Sharing out the kinetic energy in He₄H₂⁹⁺ as a piece of the face-centred cubic lattice

Nuclei 1–6, of charges 1, 2, 2, 2, 1, 2, are fixed at (0,0,0), (0,1,1), (0,2,0), (1,0,1), (1,1,2) and (2,0,0), in units of 0.8/√2. An electron in ℝ³, at distances r₁, …, r₆ from them, has H = −½Δ − 1/r₁ − 2/r₂ − 2/r₃ − 2/r₄ − 1/r₅ − 2/r₆ in atomic units. How well do fragments of fewer than 6 nuclei bound its ground energy E from below?

Bounds are rounded outwards (lower ones down, upper ones up). Gaps, and the percentages of them closed, come from the printed bounds.

The point group Cs makes the sites within {2,4} and {3,6} equivalent. The distances are
site | to 1 | to 2 | to 3 | to 4 | to 5 | to 6
1 | 0 | 0.8 | 1.13 | 0.8 | 1.39 | 1.13
2 | 0.8 | 0 | 0.8 | 0.8 | 0.8 | 1.39
3 | 1.13 | 0.8 | 0 | 1.39 | 1.39 | 1.6
5 | 1.39 | 0.8 | 1.39 | 0.8 | 0 | 1.39

If H is an average of Hamiltonians with charges on fewer sites, E is at least the average of their ground energies, since H's ground state is a trial state for each of these fragments. If each fragment's weight is shared among its images under Cs, it's enough to match the total charges 1 on {1}, 4 on {2,4}, 4 on {3,6} and 1 on {5}. Single atoms do best with charge 10 each and the weights 1/10, 2/5, 2/5 and 1/10, which gives E ≥ −50. For more sites, a search with linear programs picks weights, and charges in steps of 0.5. Beyond pairs it skips some sets of sites, favouring the most spread out. Pairs are certified in spheroidal coordinates, larger fragments by Birman–Schwinger.

With nearest-neighbour pairs:
−½Δ − 6/r₁ − 4/r₂ (sites 0.8 apart) ≥ −23.12, weight 1/6
−½Δ − 4/r₂ − 6/r₃ (sites 0.8 apart) ≥ −23.12, weight 2/3
−½Δ − 4/r₂ − 6/r₅ (sites 0.8 apart) ≥ −23.12, weight 1/6
The charges add up: (1/6)(6) = 1 on {1}; (1/6)(4) + (2/3)(4) + (1/6)(4) = 4 on {2,4}; (2/3)(6) = 4 on {3,6}; (1/6)(6) = 1 on {5}. So E ≥ −(1/6)(23.12) − (2/3)(23.12) − (1/6)(23.12) ≥ −23.12.

With all pairs:
−½Δ − 5/r₁ − 5/r₅ (sites 1.39 apart) ≥ −16.26, weight 1/5
−½Δ − 5/r₂ − 5/r₆ (sites 1.39 apart) ≥ −16.26, weight 4/5
The charges add up: (1/5)(5) = 1 on {1}; (4/5)(5) = 4 on {2,4}; (4/5)(5) = 4 on {3,6}; (1/5)(5) = 1 on {5}. So E ≥ −(1/5)(16.26) − (4/5)(16.26) ≥ −16.26.

With triples:
−½Δ − 3/r₁ − 3.5/r₂ − 4/r₆ (sites 0.8, 1.13, 1.39 apart) ≥ −14.00, weight 17/84
−½Δ − 3.5/r₁ − 3.5/r₃ − 3.5/r₅ (sites 1.13, 1.39, 1.39 apart) ≥ −12.57, weight 11/98
−½Δ − 2.5/r₂ − 3.5/r₃ − 3.5/r₄ (sites 0.8, 0.8, 1.39 apart) ≥ −13.03, weight 1/2
−½Δ − 3.5/r₂ − 3/r₅ − 4/r₆ (sites 0.8, 1.39, 1.39 apart) ≥ −13.58, weight 1/12
−½Δ − 3.5/r₃ − 3.5/r₅ − 3.5/r₆ (sites 1.39, 1.6, 1.39 apart) ≥ −11.66, weight 5/49
The charges add up: (17/84)(3) + (11/98)(3.5) = 1 on {1}; (17/84)(3.5) + (1/2)(6) + (1/12)(3.5) = 4 on {2,4}; (17/84)(4) + (11/98)(3.5) + (1/2)(3.5) + (1/12)(4) + (5/49)(7) = 4 on {3,6}; (11/98)(3.5) + (1/12)(3) + (5/49)(3.5) = 1 on {5}. So E ≥ −(17/84)(14.00) − (11/98)(12.57) − (1/2)(13.03) − (1/12)(13.58) − (5/49)(11.66) ≥ −13.09.

With quadruples:
−½Δ − 2.5/r₁ − 2.5/r₂ − 2.5/r₅ − 3/r₆ (sites 0.8, 1.39, 1.13, 0.8, 1.39, 1.39 apart) ≥ −12.31, weight 2/5
−½Δ − 2.5/r₂ − 2/r₃ − 2.5/r₄ − 2/r₆ (sites 0.8, 0.8, 1.39, 1.39, 1.6, 0.8 apart) ≥ −10.94, weight 1/5
−½Δ − 2.5/r₂ − 2.5/r₃ − 2.5/r₄ − 2.5/r₆ ≥ −12.05, weight 2/5
The charges add up: (2/5)(2.5) = 1 on {1}; (2/5)(2.5) + (1/5)(5) + (2/5)(5) = 4 on {2,4}; (2/5)(3) + (1/5)(4) + (2/5)(5) = 4 on {3,6}; (2/5)(2.5) = 1 on {5}. So E ≥ −(2/5)(12.31) − (1/5)(10.94) − (2/5)(12.05) ≥ −11.94.

All 6 nuclei together, with 10 Sturmian shells each, give −11.495 ≤ E ≤ −11.470 in 2.0 s. Gaps are measured from −11.470.
fragments | site sets tried | lower | gap/(−E) | previous gap closed | added time
atoms | 4 | −50 | 336% | – | –
nearest-neighbour pairs | 4 | −23.12 | 102% | 70% | 0.6 s
all pairs | 9 | −16.26 | 42% | 59% | 0.3 s
triples | 9 | −13.09 | 14% | 66% | 18 s
quadruples | 7 | −11.94 | 4.1% | 71% | 28 s

By weight, the chosen pairs are 1.39 apart, against 1.09 over all 15 pairs. Searching again without one pair and its equivalents takes −16.26 to −17.50 for {2,6} and −16.99 for {1,5}. The pair bound lets each fragment choose its own state, with these uncertified moments:
state | ⟨−½Δ⟩ | ⟨1/r⟩ at 1 | ⟨1/r⟩ at 2,4 | ⟨1/r⟩ at 3,6 | ⟨1/r⟩ at 5
{1,5}, charges 5, 5 | 11.9 | 2.81 | – | – | 2.81
{2,6}, charges 5, 5 | 11.9 | – | 2.81 | 2.81 | –
all 6 | 3.1 | 1.37 | 1.93 | 1.08 | 1.23
On average they pay 11.9 of kinetic energy for 28.2 of attraction, where the real state pays 3.1 for 14.6.

The nuclei repel by at least 40.41, so the −23.12 from nearest-neighbour pairs, unlike the atoms' bound, puts this geometry above −2, the energy of He⁺ and 5 distant bare nuclei.